Weighted clusters for the spin-1/2 ring-exchange model on the stacked honeycomb lattice, J = (1, 1), K = 0.3

Spins 1/2 sit on the infinite stacked honeycomb lattice (identical layers directly above each other). Its 3D cell has two sites (A1, A2), and A2(−1,0,0) is A2 shifted by (−1,0,0) cells. Each cell's five bonds form two symmetry classes:
class 1, J₁ = 1: A1–A2, A1–A2(−1,0,0), A1–A2(0,−1,0) (in a layer, making sheets)
class 2, J₂ = 1: A1–A1(0,0,1), A2–A2(0,0,1) (between layers, making chains)
H = Σ J Sᵢ·Sⱼ + K Σ R counts each bond once, with K = 0.3 and ħ = 1. Each cell has a term R on the rings A1–A1(0,0,1)–A2(−1,0,1)–A2(−1,0,0), A1–A1(0,0,1)–A2(0,−1,1)–A2(0,−1,0) and A1–A1(0,0,1)–A2(0,0,1)–A2. It is the cyclic permutation of the four spins plus its inverse. Bound the ground-state energy per site, e.

Bounds are rounded outwards (lower ones down, upper ones up). Unless stated otherwise, gaps and percentages come from the printed numbers.

Let c₁, c₂ be the means of ⟨S·S⟩ over each class and r that of ⟨R⟩ over the rings. Then e = 1.5 c₁ + c₂ + 0.45 r. One bond has S·S = −3/4, 1/4 at total spin 0, 1, with levels −0.75, 0.25. R lies between −2 and 2. Term by term, e ≥ −(5/2) × 0.75 − (3/2) × 0.6 = −2.7750.

Any state bounds e from above. These repeat a unit along the given cell vectors, perhaps with commuting or disjoint gates on top, so that interval arithmetic can evaluate them on the infinite lattice.
optimized unit | repeated by | e ≤
four unentangled spins | (1,0,0) (0,1,0) (0,0,2) | −0.625 + 10⁻⁶
one 16-site cluster | (1,0,2) (1,0,−2) (1,−2,0) | −0.7192
one 16-site cluster joined by four 4-site gates | (1,0,2) (1,0,−2) (1,−2,0) | −0.7588

For Anderson's cluster bound, spread one cell's total couplings, 3 for c₁, 2 for c₂ and 0.9 for r, over the matching terms in a cluster, to make an operator W. Averaged over its symmetry copies, ⟨W⟩ = 2e in the ground state, so e ≥ λ/2 for its lowest eigenvalue λ. The weights can be tuned, and other terms added with weights that cancel over equivalent places, since neither changes that average. These are six of 37 clusters tried with tuned weights, each the best trade-off of bound and simplicity in its size range, except IV, picked as a weaker contrast:
I, a class-1 bond with four of its eight neighbours: A1, A2, A1(0,0,1), A1(0,0,−1), A2(0,0,1), A2(0,0,−1)
II, a class-2 bond with six of its eight neighbours: A1, A1(0,0,1), A2, A2(−1,0,0), A2(0,−1,0), A2(0,0,1), A2(−1,0,1), A2(0,−1,1)
III, A1 with its five neighbours and four further sites: A1, A2, A2(−1,0,0), A2(0,−1,0), A1(0,0,1), A1(0,0,−1), A2(−1,0,1), A2(−1,0,−1), A2(0,−1,1), A2(0,−1,−1)
IV, a class-2 bond with its eight neighbours: A1, A1(0,0,1), A1(0,0,−1), A1(0,0,2), A2, A2(−1,0,0), A2(0,−1,0), A2(0,0,1), A2(−1,0,1), A2(0,−1,1)
V, A1 with its five neighbours and six further sites: A1, A1(0,0,1), A1(0,0,−1), A2, A2(−1,0,0), A2(0,−1,0), A2(0,0,1), A2(0,0,−1), A2(−1,0,1), A2(−1,0,−1), A2(0,−1,1), A2(0,−1,−1)
VI, a class-2 bond with its eight neighbours and six further sites: A1, A1(0,0,1), A1(0,0,−1), A1(0,0,2), A2, A2(−1,0,0), A2(0,−1,0), A2(0,0,1), A2(−1,0,1), A2(0,−1,1), A2(0,0,−1), A2(−1,0,−1), A2(0,−1,−1), A2(0,0,2), A2(−1,0,2), A2(0,−1,2)

The table has certified lower bounds on e, with the number of free weights in brackets. The gap is from a row's best bound to the best trial state's energy, relative to 0.8713, that state's depth below the infinite-temperature energy 0.1125.
cluster | sites | bonds by class | equal weights | tuned weights | added pair terms | added four-site terms | gap | seconds
I | 6 | 3+4 | −1.4031 | −1.3029 (1) | none free | none free | 62% | <0.1
II | 8 | 6+4 | −1.2947 | −1.2292 (1) | none free | none free | 54% | 0.3
III | 10 | 7+6 | −1.2263 | −1.0468 (3) | −1.0305 (9) | −0.9901 (67) | 27% | 1
IV | 10 | 6+6 | −1.2323 | −1.1461 (2) | −1.1295 (3) | −1.0995 (7) | 39% | 0.4
V | 12 | 9+8 | −1.1034 | −0.9739 (2) | −0.9679 (5) | −0.9563 (29) | 23% | 2
VI | 16 | 12+12 | −1.0714 | −0.9546 (5) | −0.9451 (12) | not run | 21% | 29
On VI, tuned weights close 37% of the gap from −1.0714 and added pair terms 3.0%.

Number the sites of VI from 1 to 16. Each row's terms share its weight evenly.
for | terms | equal weight | mean in a ground state of that W | tuned weight
c₁ | 1–5, 1–6, 1–7, 2–8, 2–9, 2–10 | 1.5 | −0.264 | 2.83
c₁ | 3–11, 3–12, 3–13, 4–14, 4–15, 4–16 | 1.5 | −0.320 | 0.17
c₂ | 1–2 | 1/6 | −0.023 | 0.71
c₂ | 1–3, 2–4 | 1/3 | −0.004 | 0.71
c₂ | 5–8, 6–9, 7–10 | 0.5 | −0.242 | 0.21
c₂ | 5–11, 6–12, 7–13, 8–14, 9–15, 10–16 | 1 | −0.306 | 0.37
r | 1–2–8–5, 1–2–9–6, 1–2–10–7 | 0.3 | −0.648 | 0.47
r | 2–4–14–8, 2–4–15–9, 2–4–16–10, 3–1–5–11, 3–1–6–12, 3–1–7–13 | 0.6 | −1.068 | 0.43
Equal weights let c₂ be −0.306 on 5–11 but −0.004 on the equivalent 1–3. Tuning gives these two terms the weights 0.062 and 0.36, and both means become −0.187 in a mixture of the tuned W's lowest states. For total Sᶻ = 0, 1, 2, 3, 4, W's lowest levels are −1.9098, −1.9090, −1.8929, −1.8762, −1.8610, and no other sector goes below the least of them. With these rounded weights, interval Cholesky factorization proves W ≥ −1.9098, so e ≥ −0.9549. The table's −0.9546 comes from a separate certificate, with the weights tuned to seven decimals.

That optimum still tells apart operators that the lattice makes equivalent. Added terms equalize the sets (a), (b) and (c) in turn, each the best of up to four tried, using four of the seven further free weights.
set | added terms | mean just before its turn | weight
(a) | S·S on 5–9, 5–10, 6–8, 6–10, 7–8, 7–9 | −0.174 | 0.24
(a) | S·S on 5–12, 5–13, 6–11, 6–13, 7–11, 7–12, 8–15, 8–16, 9–14, 9–16, 10–14, 10–15 | −0.213 | −0.24
(b) | S·S on 1–8, 1–9, 1–10, 2–5, 2–6, 2–7 | 0.122 | 0.28
(b) | S·S on 1–11, 1–12, 1–13, 2–14, 2–15, 2–16 | 0.105 | −0.59
(b) | S·S on 3–5, 3–6, 3–7, 4–8, 4–9, 4–10 | 0.141 | 0.31
(c) | S·S on 1–4, 2–3 | 0.064 | −0.14
(c) | S·S on 5–14, 6–15, 7–16, 8–11, 9–12, 10–13 | 0.125 | 0.14
The eight earlier weights are now 2.68, 0.32, 0.65, 0.73, 0.27, 0.35, 0.43, 0.47. With this rounding, W ≥ −1.8938, so e ≥ −0.9469, a gain of 0.008. With unrounded weights, the three steps bring 21.6%, 47.8% and 30.6% of the gain. The table's −0.9451 comes from a separate certificate, with all twelve free weights tuned to seven decimals.

The best lower bound is the table's entry for VI with added pair terms, whose certificate isn't printed. So −0.9451 ≤ e ≤ −0.7588, which is 0.1338 to 0.3201 below the unentangled state's −0.625. Diagonalizing 20 sites with periods (2,−1,−2) (1,0,2) (1,−2,0) gives an uncertified −0.8613.
uncertified mean | optimum of cluster VI | best trial state | difference × coefficient in e
c₁ | −0.2782 | −0.2791 | −0.0014
c₂ | −0.1827 | −0.2789 | −0.0962
r | −0.7667 | −0.1361 | 0.2838
The last column adds up to 0.1862, which differs from cluster VI's gap of 0.1863 owing to rounding.

Retuning cluster V, without added terms, at other values of K gives these bounds, beside its uncertified means:
K | e ≥ | c₁ | c₂ | r
−0.3 | −1.0767 | −0.30 | −0.34 | 0.64
−0.1 | −0.9189 | −0.34 | −0.35 | 0.41
0.1 | −0.8486 | −0.36 | −0.31 | −0.04
0.5 | −1.2884 | −0.19 | −0.16 | −1.12
0.7 | −1.6310 | −0.17 | −0.17 | −1.16
1.1 | −2.3340 | −0.14 | −0.17 | −1.18
Used as a trial state at another K, the original ground state has energy e + (1.5 r)(K − 0.3), which can't be below that row's bound. Since e ≤ −0.7588, K = 1.1 gives r ≥ (−2.3340 + 0.7588)/1.2 ≥ −1.313 and K = −0.1 gives r ≤ (−0.9189 + 0.7588)/(−0.6) ≤ 0.267.